Building Bazley's bound for ¹Σg⁺, ³Σu⁺ and ¹Σu⁺ in LiHe₂⁵⁺ (line, R = 1 bohr)

Two electrons move in the continuum around fixed nuclei: He(1), Li and He(2) lie on a line in that order, with spacing R, where R = 1. In atomic units Ĥ = h₁ + h₂ + 1/r₁₂, with h = −∇²/2 − 2/r_He(1) − 3/r_Li − 2/r_He(2). Energies omit the nuclear repulsion, 2·6/1 + 4/2 = 14. The point group is D∞h, of whose rotations about the z axis only multiples of 45° are used to sort the states. In each of the sectors ¹Σg⁺ (totally symmetric), ³Σu⁺ (transforming like z) and ¹Σu⁺, the levels are E₀ ≤ E₁ ≤ …, with each multiplet counted once. Which configurations carry the lower bound on E₀?

Bounds are rounded outwards (lower ones down, upper ones up). Gaps and percentages come from the printed numbers.

The states of h below −1.2 are counted by the eigenvalues above 1 of its Birman–Schwinger kernel. Expanding that in 1950 Sturmians, with a bound on the rest, shows that eigenvalue number 31 is at most 0.971, so there are only 30: 6×σg + 4×σu + 4×πu + 2×πg + 2×δg + δu + φu. Gaussian orbitals |i⟩ approximate those, and 2×σu + 3×σg + 2×πu + πg + δg more, marked °, allow for correlation. Bounds on their residuals prove h ≥ Σ eᵢ|i⟩⟨i| − 1.2(1 − P), where P projects on all 43. These are the main ones used below, with their radius about the centre of charge, their mean inverse distance from each kind of centre (which shows where they sit) and their e:

orbital | √⟨r²⟩ | ⟨1/r_He(1)⟩ | ⟨1/r_Li⟩ | e
1σg | 0.583 | 1.05 | 2.95 | −8.563
1σu | 1.09 | 1.46 | 1.10 | −5.751
2σg | 1.25 | 1.36 | 1.36 | −4.696
3σg | 1.7 | 0.72 | 0.79 | −3.012
2σu | 2.2 | 0.63 | 0.63 | −2.467
4σg | 2.6 | 0.54 | 0.63 | −2.108
3σu | 2.2 | 0.64 | 0.58 | −1.779
4σu | 3.9 | 0.36 | 0.37 | −1.402
6σg | 4.4 | 0.32 | 0.37 | −1.245
5σu° | 1.6 | 1.62 | 1.17 | −0.840
6σu° | 2.1 | 0.98 | 1.09 | −0.304
8σg° | 2.0 | 0.99 | 2.76 | 0.081

Without repulsion a configuration has its bare energy, the sum of its e. A state with an electron outside P is only known to lie above −8.563 − 1.2 = −9.763, a ceiling on every bound from these orbitals. Bazley's projection restores part of the repulsion: by Cauchy–Schwarz, 1/r₁₂ is at least the operator that is (Q r₁₂ Q)⁻¹ on a set Q of configurations and 0 elsewhere, so that replacement lowers every level. A bound is set either by an eigenvalue of the matrix inside Q or by something left outside. Q starts from the lowest configuration. Each later step adds the lowest one outside if that holds the bound down, and otherwise the one that gains most at that step. The first few give a certificate: with their bare energies D on a diagonal and a rounded matrix M ≥ Q r₁₂ Q, completing squares in D + M⁻¹ − x leaves as many negative ones as there are eigenvalues below x. That is done with the exact M⁻¹ and shown rounded, without terms under 0.0005, and rounding M and x can leave it a little below the table's row for the same configurations. The conclusions use each table's last row, and not these short certificates.

¹Σg⁺ has 9·10/2 (σg⊗σg) + 6·7/2 (σu⊗σu) + 6·7/2 (πu⊗πu) + 3·4/2 (πg⊗πg) + 3·4/2 (δg⊗δg) + 1·2/2 (δu⊗δu) + 1·2/2 (φu⊗φu) = 101 configurations. From above, 256 correlated Gaussians give −15.4257, which leaves 1.7003 to recover from bare (1σg)².

added to Q | its bare energy | bound set by | E₀ ≥ | recovered
(1σg)² | −8.563 − 8.563 = −17.126 | Q's matrix | −15.773 | 79.6%
1σg 2σg | −8.563 − 4.696 = −13.259 | Q's matrix | −15.702 | 83.7%
1σg 8σg° | −8.563 + 0.081 = −8.482 | Q's matrix | −15.691 | 84.4%
1σg 4σg | −8.563 − 2.108 = −10.671 | Q's matrix | −15.677 | 85.2%
1σg 3σg | −8.563 − 3.012 = −11.575 | Q's matrix | −15.664 | 86.0%
1σg 6σg | −8.563 − 1.245 = −9.808 | Q's matrix | −15.650 | 86.8%
(1σu)² | −5.751 − 5.751 = −11.502 | Q's matrix | −15.643 | 87.2%
all 101 |  | Q's matrix | −15.533 | 93.7%

For the first three, with x = −15.693:

rows of M | rows of M⁻¹, to four decimals | diagonal of D + M⁻¹ − x
0.740  −0.246  −0.071 | 1.4629  0.3064  0.1012 | 0.0299
−0.246  1.232  −0.174 | 0.3064  0.8889  0.1136 | 3.3229
−0.071  −0.174  1.553 | 0.1012  0.1136  0.6613 | 7.8723

The quadratic form is about 7.872(v₃ + 0.013v₁ + 0.014v₂)² + 3.321(v₂ + 0.092v₁)² + 0.0006v₁². Outside Q nothing is below 1σg 3σg at −11.575, so E₀ ≥ −15.693, against the table's −15.691.

³Σu⁺ has 9·6 (σg⊗σu) + 6·3 (πu⊗πg) + 3·1 (δg⊗δu) = 75 configurations. From above, 256 correlated Gaussians give −13.4311, which leaves 0.8829 to recover from bare 1σg 1σu.

added to Q | its bare energy | bound set by | E₀ ≥ | recovered
1σg 1σu | −8.563 − 5.751 = −14.314 | Q's matrix | −13.530 | 88.8%
1σu 2σg | −5.751 − 4.696 = −10.447 | Q's matrix | −13.500 | 92.2%
1σg 2σu | −8.563 − 2.467 = −11.030 | Q's matrix | −13.489 | 93.4%
1σg 6σu° | −8.563 − 0.304 = −8.867 | Q's matrix | −13.484 | 94.0%
1σg 4σu | −8.563 − 1.402 = −9.965 | Q's matrix | −13.478 | 94.7%
2σg 2σu | −4.696 − 2.467 = −7.163 | Q's matrix | −13.473 | 95.3%
2σg 6σu° | −4.696 − 0.304 = −5.000 | Q's matrix | −13.470 | 95.6%
all 75 |  | Q's matrix | −13.443 | 98.7%

For the first three, with x = −13.49:

rows of M | rows of M⁻¹, to four decimals | diagonal of D + M⁻¹ − x
1.275  −0.323  −0.220 | 0.8325  0.1355  0.0805 | 0.0085
−0.323  1.942  0.071 | 0.1355  0.5376  −0.0039 | 3.5806
−0.220  0.071  2.155 | 0.0805  −0.0039  0.4724 | 2.9324

The quadratic form is about 3.581(v₂ + 0.038v₁ − 0.001v₃)² + 2.932(v₃ + 0.028v₁)² + 0.0012v₁². Outside Q nothing is below 1σg 3σu at −10.342, so E₀ ≥ −13.49, against the table's −13.489.

¹Σu⁺ has 9·6 (σg⊗σu) + 6·3 (πu⊗πg) + 3·1 (δg⊗δu) = 75 configurations. From above, 256 correlated Gaussians give −13.1580, which leaves 1.1560 to recover from bare 1σg 1σu.

added to Q | its bare energy | bound set by | E₀ ≥ | recovered
1σg 1σu | −8.563 − 5.751 = −14.314 | Q's matrix | −13.345 | 83.8%
1σg 2σu | −8.563 − 2.467 = −11.030 | Q's matrix | −13.315 | 86.4%
1σg 6σu° | −8.563 − 0.304 = −8.867 | Q's matrix | −13.297 | 88.0%
1σg 4σu | −8.563 − 1.402 = −9.965 | Q's matrix | −13.276 | 89.8%
1σu 2σg | −5.751 − 4.696 = −10.447 | Q's matrix | −13.266 | 90.7%
1σu 3σg | −5.751 − 3.012 = −8.763 | Q's matrix | −13.256 | 91.5%
1σg 5σu° | −8.563 − 0.840 = −9.403 | Q's matrix | −13.248 | 92.2%
all 75 |  | Q's matrix | −13.200 | 96.4%

For the first three, with x = −13.298:

rows of M | rows of M⁻¹, to four decimals | diagonal of D + M⁻¹ − x
1.032  −0.281  −0.151 | 1.0278  0.1531  0.1168 | 0.0118
−0.281  2.135  −0.325 | 0.1531  0.5048  0.1067 | 2.7728
−0.151  −0.325  1.754 | 0.1168  0.1067  0.6000 | 5.0310

The quadratic form is about 5.031(v₃ + 0.023v₁ + 0.021v₂)² + 2.771(v₂ + 0.054v₁)² + 0.0009v₁². Outside Q nothing is below 1σu 2σg at −10.447, so E₀ ≥ −13.298, against the table's −13.297.

Taking out of the full Q every configuration with an orbital of one symmetry lowers the bounds by:

orbitals | ¹Σg⁺ | ³Σu⁺ | ¹Σu⁺
σg | 1.593 (to bare (1σg)²) | 0.871 (to bare 1σg 1σu) | 1.114 (to bare 1σg 1σu)
σu | 0.037 | 0.871 (to bare 1σg 1σu) | 1.114 (to bare 1σg 1σu)
πu | 0.042 | 0.008 | 0.022
πg | 0.003 | 0.008 | 0.022
δg | 0.002 | 0.001 | under 0.001
δu | under 0.001 | 0.001 | under 0.001
φu | under 0.001 | unused | unused

The full bounds took 64 s. In the vector that attains each (uncertified), the slack comes from the projected repulsion and from replacing h by e. Those two parts reach from the unrounded bound up to that vector's own true energy, and so need not add up to the gap to the Gaussians' upper bound. That gap is also given relative to the ionization energy (the ion's ground energy, from a separate trial function, less this level's upper bound: −8.560 + 15.425 = 6.865 for ¹Σg⁺, −8.560 + 13.431 = 4.871 for ³Σu⁺, −8.560 + 13.158 = 4.598 for ¹Σu⁺).

sector | leading weights | true − projected repulsion | ⟨h₁ + h₂⟩ − bare | gap
¹Σg⁺ | (1σg)² 0.981, 1σg 2σg 0.013 | 1.6176 − 1.5052 = 0.1124 | 0.0083 | 0.1073 (1.6%)
³Σu⁺ | 1σg 1σu 0.994, 1σu 2σg 0.0024, 1σg 2σu 0.0016 | 0.8582 − 0.8492 = 0.0090 | 0.0038 | 0.0119 (0.24%)
¹Σu⁺ | 1σg 1σu 0.987, 1σg 2σu 0.0062, 1σu 2σg 0.0017 | 1.1045 − 1.0644 = 0.0401 | 0.0063 | 0.0420 (0.91%)